Heat-bath dynamics of a solid-on-solid interface between two walls

Each site of an infinite chain has a height from 0 to 3. There may be no step of size 3. A configuration's weight has a factor 1/2 for each step of size 2 and 4 for each site of height 0. At rate 1 each site is redrawn given all the others. Bound the generator's gap Δ in equilibrium.

All bounds are rounded outwards (lower ones down, upper ones up). The percentage width comes from the printed bounds.

Minus the generator is H = Σhᵢ, with projectors hᵢ = 1 − (conditional average over site i). In each context, with a dot for that site, the odds of 0:1:2:3 are
16:4:1:0 in 0·0
8:2:1:0 in 0·1 1·0
4:2:1:0 in 0·2 2·0
0:1:1:0 in 0·3 3·0
16:4:4:1 in 1·1
4:2:2:1 in 1·2 2·1
0:1:2:1 in 1·3 3·1
1:1:1:1 in 2·2
0:1:2:2 in 2·3 3·2
0:1:4:4 in 3·3
The moves connect all fillings of 2 or more sites, so only constants are invariant.

Path coupling gives Δ ≥ κ if a one-site difference between two copies always heals faster, by κ, than it spreads. The same update rule extends to forbidden configurations, so the copies may pass through those. The difference heals at rate 1, and spreads at the total variation by which it shifts a neighbour's law. When the site beyond is 0, 1, 2, 3, that is:
difference | either side | worst total
0/1 | 10/231, 6/55, 4/21, 1/4 | 1/2
0/2 | 4/21, 28/99, 5/14, 2/5 | 4/5
0/3 | 16/21, 8/11, 23/35, 4/9 | 32/21
1/2 | 12/77, 44/225, 7/36, 3/20 | 88/225
1/3 | 8/11, 16/25, 7/15, 7/36 | 16/11
2/3 | 4/7, 4/9, 3/10, 4/45 | 8/7
So κ = 1 − 32/21 = −11/21, which fails.

H² is H plus anticommutators, and only nearby ones can be negative. They obey {hᵢ,hⱼ} ≥ −c(hᵢ + hⱼ), with c the largest canonical correlation below 1 between the two sites, given the rest. The leading cases, one for each nonzero value:
context | joint weights | c²
0··0 | [[64,16,4,0], [16,4,2,0], [4,2,1,0], [0,0,0,0]] | 0.0158
0··1 | [[64,16,8,0], [16,4,4,1], [4,2,2,1], [0,0,0,0]] | 0.0821
0··2 | [[16,8,4,0], [4,2,2,1], [1,1,1,1], [0,0,0,0]] | 814968x² − 133861x + 272 = 0, x = 0.162
0··3 | [[0,8,8,0], [0,2,4,2], [0,1,2,2], [0,0,0,0]] | 3080x² − 733x + 2 = 0, x = 0.235
1··1 | [[64,16,8,0], [16,4,4,1], [8,4,4,2], [0,1,2,1]] | (1936x − 1)(50625x² − 9196x + 16) = 0, x = 0.180
1··2 | [[32,16,8,0], [8,4,4,2], [4,4,4,4], [0,1,2,2]] | 0.248
1··3 | [[0,16,16,0], [0,4,8,4], [0,4,8,8], [0,1,4,4]] | 162000x² − 39149x + 118 = 0, x = 0.239
2··2 | [[8,4,2,0], [4,2,2,1], [2,2,2,2], [0,1,2,2]] | (1225x − 1)(1296x² − 361x + 1) = 0, x = 0.276
2··3 | [[0,4,4,0], [0,2,4,2], [0,2,4,4], [0,1,4,4]] | 64800x² − 11888x + 43 = 0, x = 0.180
3··3 | [[0,0,0,0], [0,1,2,1], [0,2,4,4], [0,1,4,4]] | 32400x² − 1009x + 4 = 0, x = 0.0265
So c ≤ 0.526: H² ≥ (1 − 2c)H has coefficient −0.052 and fails.

The transfer matrix on 0, 1, 2, 3 is [[8,2,1,0], [8,2,2,1], [4,2,2,2], [0,1,2,2]]/2. From 4x⁴ − 28x³ + 31x² + 13x + 1 = 0 its top eigenvalue is 5.474, with left vector (1, 0.2739, 0.1893, 0.07291) and right (1, 1.096, 0.7571, 0.2917). Unrounded, these give P(00) = 0.499, P(01) = 0.137, P(02) = 0.0472, P(10) = 0.137, P(11) = 0.0374, P(12) = 0.0259, P(13) = 0.00498, P(20) = 0.0472, P(21) = 0.0259, P(22) = 0.0179, P(23) = 0.00688, P(31) = 0.00498, P(32) = 0.00688, P(33) = 0.00265, which add up to 1 before rounding.

Upper bounds. A test function Σₓe^(ikx)uₓ gives Δ ≤ f/S, its Dirichlet form over its variance, per site. Below, [w] is 1 where the string w occurs and 0 elsewhere. For u = [3] at k = 0, f sums probability × rate × |change|² over one direction of each move that contributes: 1(3→0)1 0.00171 × 16/25 × 1; 1(3→0)2 0.00236 × 4/9 × 1; 1(3→1)1 0.00171 × 4/25 × 1; 1(3→1)2 0.00236 × 2/9 × 1; 1(3→1)3 0.000910 × 1/4 × 1; 1(3→2)1 0.00171 × 4/25 × 1; 1(3→2)2 0.00236 × 2/9 × 1; 1(3→2)3 0.000910 × 1/2 × 1; 2(3→0)1 0.00236 × 4/9 × 1; 2(3→0)2 0.00326 × 1/4 × 1; 2(3→1)1 0.00236 × 2/9 × 1; 2(3→1)2 0.00326 × 1/4 × 1; 2(3→1)3 0.00126 × 1/5 × 1; 2(3→2)1 0.00236 × 2/9 × 1; 2(3→2)2 0.00326 × 1/4 × 1; 2(3→2)3 0.00126 × 2/5 × 1; 3(3→1)1 0.000910 × 1/4 × 1; 3(3→1)2 0.00126 × 1/5 × 1; 3(3→1)3 0.000484 × 1/9 × 1; 3(3→2)1 0.000910 × 1/2 × 1; 3(3→2)2 0.00126 × 2/5 × 1; 3(3→2)3 0.000484 × 4/9 × 1. S is the Fourier sum of the covariances at all distances, and both come from unrounded values. The best few distinct bounds from each length of string, with k the best multiple of π/2 or π/3 for each u:
u | mean | covariance at distance 0, 1, … | k | S | f | Δ ≤
height | 0.444 | 0.530, 0.151, 0.0521 | 0 | 0.9906 | 0.4295 | 0.434
[3] | 0.0145 | 0.0143, 0.00244, 0.000879 | 0 | 0.02185 | 0.01143 | 0.524
[0] − [2] | 0.585 | 0.438, 0.0802, 0.0286 | 0 | 0.686 | 0.385 | 0.562
[0] − [3] | 0.668 | 0.251, 0.0550, 0.0197 | 0 | 0.4205 | 0.2131 | 0.507
[00] | 0.499 | 0.250, 0.116, 0.0175 | 0 | 0.536 | 0.431 | 0.805
[33] | 0.00265 | 0.00265, 0.000477, 0.0000815 | 0 | 0.00385 | 0.00395 | 1.03
Optimizing u on 2, 3, 4, 5 sites (10, 36, 128, 456 parameters, 0.9 s) gives Δ ≤ 0.365, 0.348, 0.345, 0.344 at k = 0.

Lower bounds. Let εₘ be the least nonzero level of m consecutive terms with the worst fixed boundary. Terms more than 1 apart commute, so their products are ≥ 0, and ‖h‖ ≤ 1. Squaring the block and adding its translates, as Knabe did, then gives Δ ≥ (mεₘ − 1)/(m − 1). Gosset and Mozgunov's weights j(m + 1 − j) on the terms give (25/21)(ε₄ − 1/5) at m = 4. A semidefinite program also finds a γ for which H² − γH splits into positive m-term pieces and positive distant products, so Δ ≥ γ.
m | largest matrix | εₘ ≥ | that boundary | Knabe | Gosset–Mozgunov | unknowns in the program | γ | seconds
2 | 14 | 0.4748 | 2…2 | none | none | 56 | 0.0331 | 0.09
3 | 50 | 0.3541 | 2…2 | 0.0311 | 0.0751 | 932 | 0.240 | 0.6
4 | 178 | 0.3098 | 2…3 | 0.0797 | 0.130 | – | not run | 0.1

So 0.240 ≤ Δ ≤ 0.344, a width of 30% of the upper bound.